Lower bounds from smaller clusters, for charges (+2, +2, −3, −1) of masses (5, 1.5, 1.5, 1)

Four point charges move in continuous three-dimensional space, with H = Σ pᵢ²/2mᵢ + Σᵢ<ⱼ qᵢqⱼ/rᵢⱼ and ħ = 1. Particles 1 to 4 have charges +2, +2, −3, −1 and masses 5, 1.5, 1.5, 1. E is the bottom of the spectrum, at zero total momentum. Labels such as 13 name groups of particles. Bound E by splitting H.

Bounds are rounded outwards (lower ones down, upper ones up). Gaps, and percentages of them, come from the printed numbers.

If H is split into pieces, E is at least the sum of their ground energies. An attraction −g/r with kinetic energy νk²/2, where the momentum k is conjugate to the separation, has the ground energy −g²/(2ν). An isolated pair has ν = 1/mᵢ + 1/mⱼ:
attracting pairs | g | ν | energy alone
13 | 6 | 13/15 | −20.77
14 | 2 | 1.2 | −5/3
23 | 6 | 4/3 | −13.5
24 | 2 | 5/3 | −1.2

Drop the repulsions (12, 34) and divide each particle's kinetic energy equally among its attractions. Rounded down, the pairs get ν₁₃ = 13/30; ν₁₄ = 0.6; ν₂₃ = 2/3; ν₂₄ = 5/6, so E ≥ −½[36/(13/30) + 4/0.6 + 36/(2/3) + 4/(5/6)] ≥ −74.272. Better, particle 1 gives all to 13; 2 gives all to 23; 3 gives 0.85 to 13 and 0.15 to 23; 4 gives 0.5 to 14 and 0.5 to 24. Then ν₁₃ = ν₂₃ = 23/30; ν₁₄ = ν₂₄ = 0.5, and E ≥ −½[2 × 36/(23/30) + 2 × 4/0.5] ≥ −54.957.

At zero total momentum p₁ can be eliminated, and any combination Σcₙpₙ with cⱼ − cᵢ = 1 (and c₁ = 0) is conjugate to the separation of i and j. A semidefinite program picks
k₁₃ = 0.506p₂ + p₃ + 0.29p₄, ν₁₃ = 0.794
k₁₄ = 0.097p₂ + 0.047p₃ + p₄, ν₁₄ = 0.658
k₂₃ = −0.75p₂ + 0.25p₃ − 0.157p₄, ν₂₃ = 1.117
k₂₄ = −0.2p₂ − 0.031p₃ + 0.8p₄, ν₂₄ = 0.698
To three decimals, Σνk² is 0.866p₂² + 0.866p₃² + 1.199p₄² + 0.399p₂·p₃ + 0.4p₂·p₄ + 0.4p₃·p₄, and twice the kinetic energy is 0.867p₂² + 0.867p₃² + 1.2p₄² + 0.4p₂·p₃ + 0.4p₂·p₄ + 0.4p₃·p₄. Unrounded, the latter minus the former is positive semidefinite. So E ≥ −½[36/0.794 + 4/0.658 + 36/1.117 + 4/0.698] ≥ −44.690.

A triple can also keep part of a repulsion. Each takes a positive part of the kinetic form, which fixes its three ν (rounded here, with their shares of the isolated values; the rest of each is spent in triples that lack that pair). Its energy is at least inf (hφ)/φ for its Hamiltonian h and any φ > 0 (Barta). Here log φ is a polynomial of 255 terms in compactified distances, and Bernstein expansions verify the infimum. With optimized shares:
134: potential −1.02/r₁₃ − 2/r₁₄ + 1.71/r₃₄, with ν₁₃ = 0.1495 (17%), ν₁₄ = 0.5518 (46%), ν₃₄ = 0.4033 (24%). Its pair 14 alone would have −3.625, and the triple is above −3.6540.
234: potential −0.84/r₂₃ − 2/r₂₄ + 1.29/r₃₄, with ν₂₃ = 0.2636 (20%), ν₂₄ = 1.1355 (68%), ν₃₄ = 0.5422 (33%). Its pair 24 alone would have −1.761, and the triple is above −1.7718.
123: potential −4.98/r₁₃ − 5.16/r₂₃ + 4/r₁₂, with ν₁₃ = 0.7165 (83%), ν₂₃ = 1.0563 (79%), ν₁₂ = 0.5466 (63%). Its pair 13 alone would have −17.31, and the triple is above −19.2125.
No attraction goes to 124. So E ≥ −3.6540 − 1.7718 − 19.2125 ≥ −24.639.

From above, 200 correlated Gaussians give E ≤ −24.178, in ball arithmetic. Relative to that energy:
pieces | E ≥ | gap | seconds
pairs, equal shares | −74.272 | 207% | –
pairs, tuned shares | −54.957 | 127% | –
pairs, mixed momenta | −44.690 | 85% | 0.03
triples | −24.639 | 1.9% | 64
Thus −24.639 ≤ E ≤ −24.178, from the row for triples. Triples close 98% of the gap that pairs leave.

The rest is uncertified. The triples' own trial energies add up to −24.478, so up to about 35% of their gap comes from bounding them, and the rest from the splitting. With the repulsions dropped, the best triples would give about −43.7. In the Gaussian state the repulsion is 9.32 (12) and 2.44 (34), or 57% of the pairs' gap of 20.512. Each triple's mean in that state exceeds its bound. The last column is the loss, relative to |E|, of the best splitting without that triple and its copies.
triple | mean | excess, over all copies | loss without it
134 | −3.5019 | 0.1521 | 5.6%
234 | −1.6341 | 0.1377 | 4.8%
123 | −19.0427 | 0.1698 | 58%

The relaxations' optimal ⟨1/r⟩, beside the Gaussian state's:
pairs | coupling | pairs' optimum | triples' optimum | Gaussians
12 | +4 | dropped | 2.2 | 2.33
13 | −6 | 7.56 | 6.5 | 6.60
14 | −2 | 3.04 | 1.0 | 0.831
23 | −6 | 5.37 | 2.9 | 2.85
24 | −2 | 2.87 | 1.1 | 0.875
34 | +3 | dropped | 0.88 | 0.813